The binding threshold of a well with an algebraic tail in three dimensions

(a) A particle in three dimensions has H = −∇² + V with V = gP and P = 1/(1 + r²)³ − (5/2)/(1 + r²)⁴ (ħ²/2m = 1). Enclose the coupling g* > 0 above which it has a negative level.
(b) Enclose the coupling g* > 0 above which it has a negative level with angular momentum ℓ = 1. The rest is as in (a).
(c) Enclose the coupling g* > 0 above which it has a negative level with angular momentum ℓ = 2. The rest is as in (a).

Bounds are rounded outwards (lower ones down, upper ones up). Gaps and percentages come from the rounded numbers as printed.

(a) A lowest bound state would be nodeless, and so lie among radial states. Here ∇²ψ = ψ″ + 2ψ′/r, with weight r². Put y = 1/(1 + r²) ∈ (0, 1], so that y′ = −2ry², r² = 1/y − 1 and P = y³ − 5y⁴/2. For real W(r), integrating ‖ψ′ + Wψ‖² by parts gives H = A†A + U, with A = d/dr + W and U = V + div W − W², where div W = W′ + 2W/r. As A†A ≥ 0, H ≥ inf U, and a number lies under U if the difference can be written with no negative term. If U ≥ 0 at some g, nothing binds there or at any smaller g.

At g = 5, W = r(y/2 + 2y²) has
  div W = y/2 − y² + 8y³ and W² = y/4 + 7y²/4 + 2y³ − 4y⁴
  U = y/4 − 11y²/4 + 11y³ − 17y⁴/2 = y(1 − y)[(25/4)(y − 1/5)² + 9y²/4] ≥ 0
so g* ≥ 5.

At g = 7, W = r(y + y² + 2y³) has
  div W = y + y² − 2y³ + 12y⁴ and W² = y + y² + 3y³ − y⁴ − 4y⁶
  U = 2y³ − 9y⁴/2 + 4y⁶ = 4y⁴(y − 1/2)² + 4y³(y − 11/16)² + 7y³/64 ≥ 0
so g* ≥ 7.

Take ψ = φ = y. Averaging over the normalized φ², ⟨yⁿ⁺¹⟩/⟨yⁿ⟩ = (2n + 1)/(2(n + 2)), so ⟨y⟩ = 1/4, ⟨y²⟩ = 1/8, ⟨y³⟩ = 5/64 and ⟨y⁴⟩ = 7/128. Then
  kinetic = ⟨4y − 4y²⟩ = 1 − 1/2 = 1/2
  potential/g = ⟨y³ − 5y⁴/2⟩ = 5/64 − 35/256 = −15/256
so it binds once g > (1/2)/(15/256) = 128/15, and g* ≤ 128/15 < 8.54.

So 7.00 ≤ g* ≤ 8.54, a gap of 20% of g* itself. Numerically (uncertified) g* ≈ 7.689. On the same scale the lower bounds 5.00 and 7.00 miss it by 35% and 9.0%, and the upper by 11%.

(b) Writing ψ = rYf(r), with Y a spherical harmonic, makes f a radial function in 5 dimensions, with ∇²f = f″ + 4f′/r and weight r⁴. For real W(r), integrating ‖f′ + Wf‖² by parts gives H = A†A + U, with A = d/dr + W and U = V + div W − W², where div W = W′ + 4W/r.

At g = 33, W = r(y + 9y²) has
  div W = 3y + 11y² + 36y³ and W² = y + 17y² + 63y³ − 81y⁴
  U = 2y − 6y² + 6y³ − 3y⁴/2 = y(y − 2/3)²(4 − 3y/2) + 2y/9 ≥ 0
so g* ≥ 33.

Take f = φ = y⁴. Averaging over the normalized φ², ⟨yⁿ⁺¹⟩/⟨yⁿ⟩ = (2n + 11)/(2(n + 8)), so ⟨y⟩ = 11/16, ⟨y²⟩ = 143/288, ⟨y³⟩ = 143/384 and ⟨y⁴⟩ = 221/768. Then
  kinetic = ⟨64y − 64y²⟩ = 44 − 286/9 = 110/9
  potential/g = ⟨y³ − 5y⁴/2⟩ = 143/384 − 1105/1536 = −533/1536
so it binds once g > (110/9)/(533/1536) = 56320/1599, and g* ≤ 56320/1599 < 35.23.

So 33.00 ≤ g* ≤ 35.23, a gap of 6.5% of g* itself. Numerically (uncertified) g* ≈ 34.116. On the same scale the lower bound misses it by 3.3%, and the upper by 3.3%.

(c) Writing ψ = r²Yf(r), with Y a spherical harmonic, makes f a radial function in 7 dimensions, with ∇²f = f″ + 6f′/r and weight r⁶. For real W(r), integrating ‖f′ + Wf‖² by parts gives H = A†A + U, with A = d/dr + W and U = V + div W − W², where div W = W′ + 6W/r.

At g = 74, W = r(3y + 13y²) has
  div W = 15y + 45y² + 52y³ and W² = 9y + 69y² + 91y³ − 169y⁴
  U = 6y − 24y² + 35y³ − 16y⁴ = y(y − 1/2)²(19 − 16y) + y(5/4 − y) ≥ 0
so g* ≥ 74.

Take f = φ = y⁶. Averaging over the normalized φ², ⟨yⁿ⁺¹⟩/⟨yⁿ⟩ = (2n + 17)/(2(n + 12)), so ⟨y⟩ = 17/24, ⟨y²⟩ = 323/624, ⟨y³⟩ = 323/832 and ⟨y⁴⟩ = 7429/24960. Then
  kinetic = ⟨144y − 144y²⟩ = 102 − 969/13 = 357/13
  potential/g = ⟨y³ − 5y⁴/2⟩ = 323/832 − 7429/9984 = −3553/9984
so it binds once g > (357/13)/(3553/9984) = 16128/209, and g* ≤ 16128/209 < 77.2.

So 74.0 ≤ g* ≤ 77.2, a gap of 4.2% of g* itself. Numerically (uncertified) g* ≈ 75.90. On the same scale the lower bound misses it by 2.5%, and the upper by 1.7%.